Lowest level of a dodecomino with free and attractive walls

· A · · ·
· B C D ·
E F G H I
· J K L ·

In the union of these 12 unit squares, a particle has the energy ∫|∇ψ|² + ∮αψ², so that ∂ψ/∂n + αψ = 0 on the boundary. Here α = −1 along the left of J and the bottom of I; and α = 0 (free, or Neumann) on every other wall. Bound the lowest eigenvalue λ, in the continuum. Also bound s = ∫ψ² over the walls with α = −1, for the normalized ground state.

Bounds are rounded outwards (lower ones down, upper ones up). Gaps and the bounds on s come from the printed numbers.

A constant ψ gives λ ≤ (−1×2)/12 = −1/6. Along a straight run of squares, the energy per unit probability is at least the lowest level of an interval with the same length and end coefficients.

direction | runs | length | α at the ends | level ≥
along x | A | 1 | 0, 0 | 0
along x | BCD | 3 | 0, 0 | 0
along x | EFGHI | 5 | 0, 0 | 0
along x | JKL | 3 | −1, 0 | −1.010
along y | ABFJ | 4 | 0, 0 | 0
along y | CGK, DHL | 3 | 0, 0 | 0
along y | E | 1 | 0, 0 | 0
along y | I | 1 | −1, 0 | −1.440

No square's two runs are cheaper than I's, so slicing gives λ ≥ −1.44.

From above, try a piecewise bilinear ψ with these corner values:

 ·  3  3  ·  ·  ·
 ·  3  4  5  5  ·
 6  5  5  5  8 11
 5  8  6  6 10 20
 · 15  7  6  6  ·

Summed over A to L, ∫|∇ψ|² = (4 + 16 + 4 + 36 + 28 + 34 + 6 + 88 + 484 + 282 + 4 + 64)/6 = 175 and ∫ψ² = (382 + 658 + 814 + 1206 + 1306 + 1312 + 1092 + 1936 + 5632 + 3048 + 1408 + 1792)/36 = 3431/6. The integral of ψ² is 1109/3 where α = −1. So λ ≤ −16/47 ≤ −0.3404.

Hersch's method gives each shared edge its own number p, and adds p∫ψ² over that edge to the energy on one side and −p∫ψ² on the other, which changes nothing in total. Each square then separates into intervals with these Robin coefficients at their ends (α at walls), and λ is at least the lowest square's level. The table gives each interval's two coefficients and its ground state, with rounded constants and coordinates measured within the square, and adds up the exact levels, each rounded down.

square | x ends: ground state | y ends: ground state | level ≥
A | (0, 0): 1 | (−0.47, 0): cosh(0.744(1−y)) | −0.554
B | (0, −0.45): cosh(0.725x) | (−0.34, 0.47): sinh(0.169(1−y) + 0.38) | −0.527 − 0.029 = −0.556
C | (0.45, −0.53): cosh(0.572x + 1.1) | (−0.22, 0): cosh(0.487(1−y)) | −0.328 − 0.238 = −0.566
D | (0.53, 0): cos(0.670(1−x)) | (−0.77, 0): cosh(1.01(1−y)) | 0.448 − 1.015 = −0.567
E | (0, −0.47): cosh(0.744x) | (0, 0): 1 | −0.554
F | (0.47, 0.11): cos(0.725x − 0.57) | (−0.92, 0.34): cosh(1.04(1−y) + 0.34) | 0.526 − 1.090 = −0.564
G | (−0.11, −0.42): cosh(0.764x − 0.15) | (−0.16, 0.22): cos(0.156y + 0.80) | −0.584 + 0.024 = −0.560
H | (0.42, −1.27): cosh(1.36x + 0.32) | (0.68, 0.77): cos(1.14y − 0.54) | −1.854 + 1.289 = −0.565
I | (1.27, 0): cos(0.936(1−x)) | (−1, 0): cosh(1.20(1−y)) | 0.875 − 1.440 = −0.565
J | (−1, 0.33): cosh(1.12(1−x) + 0.30) | (0, 0.92): cos(0.834y) | −1.261 + 0.695 = −0.566
K | (−0.33, −0.34): cosh(0.842x − 0.41) | (0, 0.16): cos(0.390y) | −0.710 + 0.151 = −0.559
L | (0.34, 0): cos(0.552(1−x)) | (0, −0.68): cosh(0.930y) | 0.304 − 0.866 = −0.562

Hence λ ≥ −0.567, set by D. Subdividing tightens this. Each row below uses the optimal p on its grid for the lower bound, and Rayleigh–Ritz with piecewise biquadratic functions for the upper one. Graded parts grow as 1:3:5:… from both ends.

parts per side | numbers p | functions | lower | upper | gap/(−upper) | time
1 | 15 | 67 | −0.564 | −0.482 | 17% | 10 ms
2 equal | 78 | 229 | −0.536 | −0.493 | 8.7% | 30 ms
4 graded | 348 | 841 | −0.513 | −0.500 | 2.6% | 0.1 s
8 graded | 1464 | 3217 | −0.5052 | −0.5021 | 0.62% | 0.2 s
16 graded | 6000 | 12577 | −0.50318 | −0.50241 | 0.15% | 0.7 s

If α = −1 is changed to β, the old ground state shows that the new level is at most −0.50241 + (β + 1)s.

β | lower | upper | hence
−1.5 | −1.3898 | −1.3867 | s ≤ 1.78
−1.1 | −0.6350 | −0.6332 | s ≤ 1.33
−0.9 | −0.39490 | −0.39389 | s ≥ 1.07
−0.5 | −0.13246 | −0.13227 | s ≥ 0.739

The best biquadratic trial state has s = 1.19, with 85.3% along the bottom of I and 14.7% along the left of J.